Raising a lower bound with many small moment matrices: one F–F σ bond and two lone pairs of F₂ at 1.23 Å

F₂, with its nuclei 1.23 Å apart along z. We keep 6 electrons in 4 atom-centred combinations of RHF/cc-pVTZ orbitals, and freeze the other 12. They are 1 = py(F1), 2 = px(F2), 3 = sp(F1→F2), 4 = sp(F2→F1).

Let a_p and b_p remove an up and a down electron from orbital p, and E_pq = a_p†a_q + b_p†b_q. Then H = Σ h_pq E_pq + ½ Σ (pq|rs) (E_pq E_rs − δ_qr E_ps) is defined by these rounded integrals, with h_pq = h_qp and (pq|rs) = (qp|rs) = (rs|pq). Any others are set to zero. That can drop small repulsion integrals. With that and the rounding, this H is only a model of the active space. Energies are in millihartree.
h11 = −3774, h22 = −3774, h33 = −4250, h44 = −4250, h34 = −566
(11|11) = 935, (11|22) = 389, (11|33) = 889, (11|44) = 463, (22|22) = 935, (22|33) = 463, (22|44) = 889, (33|33) = 1102, (33|44) = 585, (44|44) = 1102
(13|13) = 67, (14|14) = 3, (23|23) = 3, (24|24) = 67, (34|34) = 19
(11|34) = 3, (22|34) = 3, (33|34) = 27, (44|34) = 27
(13|14) = 2, (23|24) = 2

E₀ is the lowest energy of this finite-basis H for 6 electrons with total spin 0. ⟨H⟩ is linear in the moments γ_pq = ⟨E_pq⟩ and Γ(pq|rs) = ⟨E_pq E_rs⟩ − δ_qr γ_ps, the spin-free one- and two-electron reduced density matrices (RDMs). As H is real, we can take the state to be real, with γ_pq = γ_qp and Γ(pq|rs) = Γ(rs|pq) = Γ(qp|sr). Minimizing ⟨H⟩ over all values of the moments that meet a chosen set of necessary conditions is a semidefinite program, and gives a lower bound (the variational 2-RDM method, or bootstrap).

Our operators are the excitations E_pq, the triplet excitations M_pq = √6 b_p†a_q, the singlet pairs S_pq = b_q a_p + b_p a_q, the triplet pairs T_pq = √6 a_q a_p, the hole pairs S† and T†, and c_p = √2 a_p and c†. The square roots only clear fractions. Averaging a state over all directions of its spin leaves γ and Γ unchanged, so we always do so, for trial states too. Then γ and Γ determine the averages of our operators' products. Normal ordering gives
⟨M_pq†M_rs⟩ = 3δ_pr γ_qs − Γ(qp|rs) − 2Γ(qs|rp)
⟨S_pq†S_rs⟩ = Γ(pr|qs) + Γ(ps|qr)
⟨T_pq†T_rs⟩ = Γ(pr|qs) − Γ(ps|qr)
⟨c_p†c_q⟩ = γ_pq
For holes, replace γ_pq by 2δ_pq − γ_pq, and add 2δ_pq w_rs + 2δ_rs w_pq − δ_ps w_rq − δ_rq w_ps to each Γ(pq|rs), where w = δ − γ.

The N-representability conditions that we impose are:
- Sum rules, two for the number of electrons and one for the total spin: R = Σ γ_pp − 6, R_pq = Σ_r Γ(pq|rr) − 5γ_pq and V_pq = Σ_r Γ(pr|rq) + γ_pq are zero.
- Box bounds: 0 ≤ γ_pp ≤ 2, 0 ≤ Γ(pp|qq) ≤ 4, and any other γ is within ±1 and Γ within ±2.
- ⟨A†A⟩ ≥ 0 for each single operator A above.
- The square O†O has ⟨O†O⟩ ≥ 0 for every real combination O of the operators in a chosen basis, so that their moment matrix ⟨A†B⟩ is positive semidefinite. It has a block for each type of operator, and the constant 1 counts as type E. Complete blocks give the P (S, T), Q (S†, T†) and G (E, M) conditions. With only two holes, Q alone would already be exact.

This H is small enough to diagonalize, so we do that first. To make a trial state, we take the main kets of the exact lowest state, and optimize and round their amplitudes. This trial state, which we don't normalize, gives an upper bound. In its kets, pq creates the singlet pair a_p†b_q† + a_q†b_p†, and pp creates a_p†b_p†.
ψ = 50|11 22 34⟩ + 39|11 22 33⟩ + 39|11 22 44⟩ − 2|11 33 44⟩ − 2|22 33 44⟩
Its energy is U ≈ −15133.709, and its correlation energy, counted from the determinant of its most occupied natural orbitals, is 32. The orbitals hold 2.00, 2.00, 1.00 and 1.00 electrons. By the gap we mean U minus the lower bound, and by a gain or loss a rise or fall of the lower bound. We also solve with complete blocks beforehand, and use that bound and E₀ to judge our progress and decide when to stop.

We start with an empty basis. The bound is then −15781.

Small matrices are cheaper than large ones, so instead of enlarging that basis we now choose small sets of operators of one type, and require each set's own moment matrix to be positive semidefinite. Sets may overlap. A step can start a new set, extend one, or merge two, and its cost is the number of new entries below the diagonal. At each step we look for moves that would rule out the current minimizer, and shortlist them by cheap estimates that use ψ. We try each candidate by solving again, and keep the one that gains most for its cost. Those that we show or work through are picked afterwards: the best of each sort of move, and a random sample of the others. Choices are made before rounding, and ties or very near ties are broken arbitrarily. Gains, losses and computed bounds follow from the rounded gaps, so a very small gain or loss shows as zero. Moments, matrix entries, weights and other diagnostics are each rounded from unrounded values, so they can disagree in the last digits, or show as zero when small. Numbers are computed in floating point unless they are called proved. Proved bounds are rounded outwards, and the windows between them come from the printed numbers, as do percentages. By the minimizer we mean the optimal moments, taken near their analytic centre if they aren't unique.

Step 1. The gap is 647. We try 21 candidates, and show 7.
The minimizer has Γ(24|24) = −2 (−0.02 in ψ; coefficient 67 in ⟨H⟩, counting every term with this moment), Γ(22|22) = 0 (2.00 in ψ) and Γ(44|44) = 2. For O = S22 + 0.6 S44,
⟨O†O⟩ = 2Γ(22|22) + 0.72Γ(44|44) + 2.4Γ(24|24) = 0.00 + 1.44 − 4.80 = −3.36, against 4.2 in ψ.
candidate | a violated O | ⟨O†O⟩ | in ψ | cost | gain
start {E11, E34, E43} | E34 + E43 − 0.9 E11 | −10 | 0.3 | 3 | 99
start {E11, E43} | E43 − 0.8 E11 | −2.6 | 1.1 | 1 | 49
start {E22, E34, E43} | E34 + E43 − 0.9 E22 | −10 | 0.3 | 3 | 99
start {S11, S33} | S11 + 0.6 S33 | −3.4 | 4.2 | 1 | 73
start {S22, S44} | S22 + 0.6 S44 | −3.4 | 4.2 | 1 | 73
start {S11†, S33†} | S11† + S33† | −8.0 | 0.68 | 1 | 134
start {S11†, S34†} | S11† + S34† | −8.0 | 1.3 | 1 | 8
We start {S11†, S33†}.

The dual solution is a certificate: it writes ⟨H⟩ as the bound plus nonnegative terms, such as weighted squares. A term's slack is its value in ψ, so the slacks add up to the gap and show where the bound, or ψ, falls short. In a tight certificate, an operator's square can therefore have a large weight only if the operator nearly annihilates ψ. A certificate's split into squares isn't unique, so squares that we quote in different places can come from different splits.

Step 2. The gap is 513. We try 24 candidates, and show 5.
Terms with most slack, taking at most one from each block: 67(2 + Γ(24|24)) has 133; the square of S44† with weight 131 has 99; the square of S33† + 0.2 S11† with weight 68 has 50.
The off-diagonal moments that lower the minimizer's energy most, relative to ψ, are Γ(24|24) = −2 (−0.02 in ψ; coefficient 67 in ⟨H⟩), Γ(34|43) = −2 (0.62 in ψ; coefficient 19 in ⟨H⟩) and Γ(34|34) = −2 (0.38 in ψ; coefficient 19 in ⟨H⟩).
candidate | a violated O | ⟨O†O⟩ | in ψ | cost | gain
start {E11, E43} | E43 − 0.8 E11 | −2.6 | 1.1 | 1 | 49
start {E22, E43} | E43 − 0.8 E22 | −2.6 | 1.1 | 1 | 13
start {M23, M32} | M32 − 0.8 M23 | −7.7 | 2.9 | 1 | 6
start {S22†, S44†} | S22† + S44† | −8.0 | 0.68 | 1 | 134
start {c3†, c4†} | c3† + c4† | −2.0 | 0.06 | 1 | 87
We start {S22†, S44†}.

Step 3. The gap is 379. We try 23 candidates, and show 5.
Off the diagonal, the energy is lowered most by Γ(34|43) = −2 (0.62 in ψ; coefficient 19 in ⟨H⟩), Γ(34|34) = −2 (0.38 in ψ; coefficient 19 in ⟨H⟩) and γ34 = 1 (0.969 in ψ; coefficient −1132 in ⟨H⟩).
The minimizer has γ33 = 2 (1.00 in ψ), γ44 = 2 (1.00 in ψ) and γ34 = 1. For O = c3† + c4†,
⟨O†O⟩ = [2 − γ33] + [2 − γ44] − 2γ34 = 0.00 + 0.00 − 2.00 = −2.00, against 0.06 in ψ.
candidate | a violated O | ⟨O†O⟩ | in ψ | cost | gain
add S44† to {S11†, S33†} | S11† + S44† | −8.0 | 0.68 | 2 | 44
start {1, E34} | E34 − 0.6 | −0.84 | 0.82 | 1 | 13
start {E22, E34} | E34 − 0.8 E22 | −2.6 | 1.1 | 1 | 49
start {M32, M42} | M32 + M42 | −6.0 | 0.18 | 1 | 42
start {c3†, c4†} | c3† + c4† | −2.0 | 0.06 | 1 | 87
We start {c3†, c4†}.

Step 4. The gap is 292.3. We try 20 candidates, and show 7.
Terms with most slack: 19(2 + Γ(34|34)) has 45; the square of S33† + 0.24 S11† with weight 51 has 38; the square of S44† + 0.24 S22† with weight 51 has 38.
The minimizer has Γ(23|24) = −2 (0.02 in ψ; coefficient 4 in ⟨H⟩), γ22 = 2, γ33 = 1, Γ(22|33) = 2, Γ(22|44) = 2, Γ(23|32) = −1 and Γ(24|42) = −1. For O = M23 − 0.8 M42,
⟨O†O⟩ = [3γ33 − 2Γ(22|33) − Γ(23|32)] + 0.64[3γ22 − 2Γ(22|44) − Γ(24|42)] + 4.8Γ(23|24) = 0.00 + 1.92 − 9.60 = −7.68, against 2.0 in ψ.
candidate | a violated O | ⟨O†O⟩ | in ψ | cost | gain
add S44† to {S11†, S33†} | S11† + S44† | −8.0 | 0.68 | 2 | 44.0
add S33† to {S22†, S44†} | S22† + S33† | −8.0 | 0.68 | 2 | 44.0
start {E13, E41} | E13 + 0.8 E41 | −2.6 | 0.68 | 1 | 8.0
start {E23, E42} | E23 + 0.8 E42 | −2.6 | 0.68 | 1 | 8.0
start {M23, M42} | M23 − 0.8 M42 | −7.7 | 2.0 | 1 | 8.0
start {M24, M32} | M24 − 0.8 M32 | −7.7 | 2.0 | 1 | 8.0
start {M34, M43} | M34 − M43 | −12 | 4.5 | 1 | 38.0
We start {M34, M43}.

Step 5. The gap is 254.3. We try 18 candidates, and show 7.
Slack in each block or other part of the certificate, leaving out any that rounds to zero: box bounds 42, single operators 91, M 28, S† 67, c† 26.
The minimizer has Γ(13|14) = −2 (0.02 in ψ; coefficient 4 in ⟨H⟩), γ11 = 2, γ33 = 1, Γ(11|33) = 2, Γ(11|44) = 2, Γ(13|31) = −1 and Γ(14|41) = −1. For O = M13 − 0.8 M41,
⟨O†O⟩ = [3γ33 − 2Γ(11|33) − Γ(13|31)] + 0.64[3γ11 − 2Γ(11|44) − Γ(14|41)] + 4.8Γ(13|14) = 0.00 + 1.92 − 9.60 = −7.68, against 2.0 in ψ.
candidate | a violated O | ⟨O†O⟩ | in ψ | cost | gain
add M33 to {M34, M43} | M34 − 0.4 M33 | −0.72 | 0.27 | 2 | 139.4
start {E13, E41} | E13 + 0.8 E41 | −2.6 | 0.68 | 1 | 8.0
start {E24, E32} | E24 + 0.8 E32 | −2.6 | 0.68 | 1 | 8.0
start {M13, M41} | M13 − 0.8 M41 | −7.7 | 2.0 | 1 | 8.0
start {M14, M31} | M14 − 0.8 M31 | −7.7 | 2.0 | 1 | 8.0
start {M23, M42} | M23 − 0.8 M42 | −7.7 | 2.0 | 1 | 8.0
start {S11†, S34†} | S11† + 0.8 S34† | −5.1 | 0.88 | 1 | 8.0
We add M33 to {M34, M43}.

Step 6. The gap is 114.9. We try 20 candidates, and show 7.
Off the diagonal, the energy is lowered most by Γ(34|44) = −0.03 (0.48 in ψ; coefficient 54 in ⟨H⟩), Γ(13|14) = −2 (0.02 in ψ; coefficient 4 in ⟨H⟩) and Γ(23|24) = −2 (0.02 in ψ; coefficient 4 in ⟨H⟩).
candidate | a violated O | ⟨O†O⟩ | in ψ | cost | gain
add S34† to {S22†, S44†} | S22† + 0.8 S34† | −5.5 | 0.88 | 2 | 31.8
start {E13, E41} | E13 + 0.8 E41 | −2.7 | 0.68 | 1 | 7.9
start {M24, M32} | M24 − 0.9 M32 | −8.4 | 2.6 | 1 | 6.3
start {S11†, S44†} | S11† + S44† | −7.7 | 0.68 | 1 | 6.0
start {S22†, S33†} | S22† + S33† | −8.0 | 0.68 | 1 | 6.0
start {S33†, S34†} | S33† + 0.5 S34† | −0.62 | 0.10 | 1 | 80.7
start {S33†, S44†} | S33† − 0.7 S44† | −0.41 | 0.068 | 1 | 41.4
We start {S33†, S34†}.

Step 7. The gap is 34.2. We try 18 candidates, and show 6.
Off the diagonal, the energy is lowered most by Γ(34|44) = 0.32 (0.48 in ψ; coefficient 54 in ⟨H⟩), Γ(13|14) = −2 (0.02 in ψ; coefficient 4 in ⟨H⟩), Γ(23|24) = −2 (0.02 in ψ; coefficient 4 in ⟨H⟩) and Γ(14|14) = −2 (−0.02 in ψ; coefficient 3 in ⟨H⟩).
The minimizer has Γ(13|14) = −2 (0.02 in ψ; coefficient 4 in ⟨H⟩), γ11 = 2.00, γ33 = 1.00, γ44 = 1.00, Γ(11|11) = 2.00, Γ(33|44) = 0.64 and Γ(34|43) = 0.64. For O = S11† + 0.9 S34†,
⟨O†O⟩ = [4 − 4γ11 + 2Γ(11|11)] + 0.81[2 − γ33 − γ44 + Γ(33|44) + Γ(34|43)] + 3.6Γ(13|14) = 0.00 + 1.04 − 7.20 = −6.16, against 1.1 in ψ.
candidate | a violated O | ⟨O†O⟩ | in ψ | cost | gain
merge {S11†, S33†} and {S33†, S34†} | S11† + 0.9 S34† | −6.2 | 1.1 | 1 | 8.1
add S22† to {S33†, S34†} | S22† + 0.9 S33† | −6.6 | 0.54 | 2 | 14.0
start {E23, E42} | E23 + 0.8 E42 | −2.6 | 0.68 | 1 | 7.9
start {E24, E32} | E24 + 0.8 E32 | −2.6 | 0.68 | 1 | 7.9
start {M24, M32} | M24 − 0.8 M32 | −7.7 | 2.0 | 1 | 7.9
start {S11†, S34†} | S11† + 0.9 S34† | −6.2 | 1.1 | 1 | 7.9
We merge {S11†, S33†} and {S33†, S34†}.

Step 8. The gap is 26.06. We try 18 candidates, and show 6.
Terms with most slack: 4.0(2 + Γ(23|24)) has 8; 3.0(2 + Γ(14|14)) has 6; 3.0(2 + Γ(23|23)) has 6.
The minimizer has Γ(23|23) = −2 (−0.02 in ψ; coefficient 3 in ⟨H⟩), γ22 = 2.00, γ33 = 1.00, Γ(22|22) = 2.00 and Γ(33|33) = 0.36. For O = S22† + 0.9 S33†,
⟨O†O⟩ = [4 − 4γ22 + 2Γ(22|22)] + 0.81[4 − 4γ33 + 2Γ(33|33)] + 3.6Γ(23|23) = 0.00 + 0.58 − 7.20 = −6.62, against 0.54 in ψ.
candidate | a violated O | ⟨O†O⟩ | in ψ | cost | gain
add S34† to {S22†, S44†} | S22† + 0.9 S34† | −6.2 | 1.1 | 2 | 14.13
add S22† to {S11†, S33†, S34†} | S22† + 0.9 S33† | −6.6 | 0.54 | 3 | 13.95
start {E23, E42} | E23 + 0.8 E42 | −2.6 | 0.68 | 1 | 7.85
start {S11, S44} | S44 + 0.7 S11 | −2.9 | 2.7 | 1 | 3.44
start {S22†, S33†} | S22† + 0.9 S33† | −6.6 | 0.54 | 1 | 5.93
start {S22†, S34†} | S22† + 0.9 S34† | −6.2 | 1.1 | 1 | 7.88
We start {S22†, S34†}.

Step 9. The gap is 18.18. We try 18 candidates, and show 8.
Terms with most slack: 3.0(2 + Γ(14|14)) has 5.9; 3.0(2 + Γ(23|23)) has 5.9; 44(2 − Γ(11|34)) has 2.7.
Off the diagonal, the energy is lowered most by Γ(34|44) = 0.32 (0.48 in ψ; coefficient 54 in ⟨H⟩), Γ(14|14) = −2 (−0.02 in ψ; coefficient 3 in ⟨H⟩) and Γ(23|23) = −2 (−0.02 in ψ; coefficient 3 in ⟨H⟩).
candidate | a violated O | ⟨O†O⟩ | in ψ | cost | gain
merge {S22†, S44†} and {S22†, S34†} | S44† + 0.8 S34† | −0.52 | <0.001 | 1 | 6.25
merge {S11†, S33†, S34†} and {S22†, S34†} | S22† + 0.9 S33† | −6.6 | 0.54 | 2 | 6.07
add S44† to {S11†, S33†, S34†} | S11† + 0.9 S44† | −6.6 | 0.54 | 3 | 11.99
start {E14, E41} | E14 + 0.8 E41 | −2.6 | 0.61 | 1 | 5.62
start {M14, M41} | M14 − 0.8 M41 | −7.7 | 1.8 | 1 | 5.90
start {M43, M44} | M43 − 0.8 M44 | −0.78 | 0.001 | 1 | 6.05
start {S22, S33} | S33 + 0.7 S22 | −2.9 | 2.7 | 1 | 3.44
start {S34†, S44†} | S44† + 0.8 S34† | −0.52 | <0.001 | 1 | 6.05
We merge {S22†, S44†} and {S22†, S34†}.

Step 10. The gap is 11.93. We try 13 candidates, and show 5.
Terms with most slack: 3.0(2 + Γ(14|14)) has 5.9; 3.0(2 + Γ(23|23)) has 5.9.
candidate | a violated O | ⟨O†O⟩ | in ψ | cost | gain
merge {S11†, S33†, S34†} and {S22†, S34†, S44†} | S22† + 0.9 S33† − 0.2 S44† | −6.8 | 0.32 | 4 | 11.89
add S22† to {S11†, S33†, S34†} | S22† + 0.9 S33† | −6.6 | 0.54 | 3 | 5.94
add S44† to {S11†, S33†, S34†} | S11† + 0.9 S44† | −6.6 | 0.54 | 3 | 5.94
add S11† to {S22†, S34†, S44†} | S11† + 0.9 S44† | −6.6 | 0.54 | 3 | 5.94
start {S11†, S44†} | S11† + 0.9 S44† | −6.6 | 0.54 | 1 | 5.94
We start {S11†, S44†}.

Step 11, showing only what we keep:
step | gap | choice | cost | gain
11 | 5.99 | start {S22†, S33†} | 1 | 5.95

We stop here, because the gap meets our target of 0.306. We did try 9 more candidates, which would have gained up to 0.000, but we leave them out. We end with 6 sets and 12 entries, for which the bound is −15133.752 and the gap is 0.043:
set | loss if removed
M33, M34, M43 | 224.2
S11†, S33†, S34† | 205.1
S22†, S34†, S44† | 147.4
S11†, S44† | 5.95
S22†, S33† | 5.95
c3†, c4† | 0.000
Merging all the sets of each type would take 14 entries and leave a gap of 0.043.

Completing every block, which gives all of P, Q and G, would leave a gap of 0.043. Adding the T1 and T2 conditions as well, ⟨O†O + OO†⟩ ≥ 0 for every cubic O, would leave 0.043.

For a proof in whole numbers, we take the conditions that we chose, and leave out operators or split blocks wherever that loses little. We then search for whole numbers near their sum-of-squares certificate for 100⟨H⟩, by lattice reduction and simulated annealing, having found nothing good enough for 20⟨H⟩ or 40⟨H⟩. Each Gram matrix Z below is given by its lower triangle. It is positive semidefinite, since in Gaussian elimination every pivot is positive, and so Σ Z_AB ⟨A†B⟩ ≥ 0.

M43: 21236
M33: 16966 18054
M34: −317 −5976 7284
Pivots: 21236, 4499, 0.60

S11†: 30864
S33†: 1675 22413
S34†: 100 17585 13845
Pivots: 30864, 22322, 0.04

S22†: 30734
S44†: 1675 1485
S34†: 100 1100 860
Pivots: 30734, 1394, 0.07

S11†: 1425
S44†: 75 4
Pivots: 1425, 0.05

S22†: 1555
S33†: 75 4
Pivots: 1555, 0.38

Single squares, with |O|² = O†O: 30653|S24†|² + 6153|S14†|² + 24500|S13†|² + 37259|S12†|² + 36200|T24†|² + 16069|T12†|²
Sum rules: −103161 R + 1856 R11 − 16244 R22 + 62544 R33 + 600 R34 + 38291 R44 − 19684 V11 − 1584 V22 + 1884 V33 + 400 V34 + 13831 V44
Subtract the averages of all these from 100⟨H⟩. For example, these coefficients of 100⟨H⟩ split as follows:
γ34: −113200 = −35856 (M) − 74740 (S†) − 2600 (sum rules) − 4 (remainder)
Γ(11|34): 600 = 600 (sum rules)
Γ(13|31): 6700 = 24500 (single squares) − 17800 (sum rules)
Γ(13|41): 400 = 400 (sum rules)
Γ(22|34): 600 = 600 (sum rules)
Γ(24|42): 6700 = −5547 (single squares) + 12247 (sum rules)
Γ(33|34): 5400 = −65940 (M) + 70340 (S†) + 1000 (sum rules)
Γ(34|34): 1900 = 1902 (M) − 2 (remainder)
Γ(34|43): 1900 = −28520 (M) + 14705 (S†) + 15715 (sum rules)
Γ(34|44): 5400 = 4400 (S†) + 1000 (sum rules)
The remainder is −1513056 − 4γ34 − 40Γ(11|22) + 78Γ(12|21) − 2Γ(34|34), which by the box bounds is at least −1513380.
So E₀ ≥ −1513380/100. The computed bound was −15133.752, so this shorter proof gives up 0.048.

With the trial state, we have proved −15133.800 ≤ E₀ ≤ −15133.708, a window of 0.092, or 0.29% of ψ's correlation energy. Our earlier diagonalization gave E₀ ≈ −15133.752, so the lower bound is off by 0.048 and the upper by 0.044.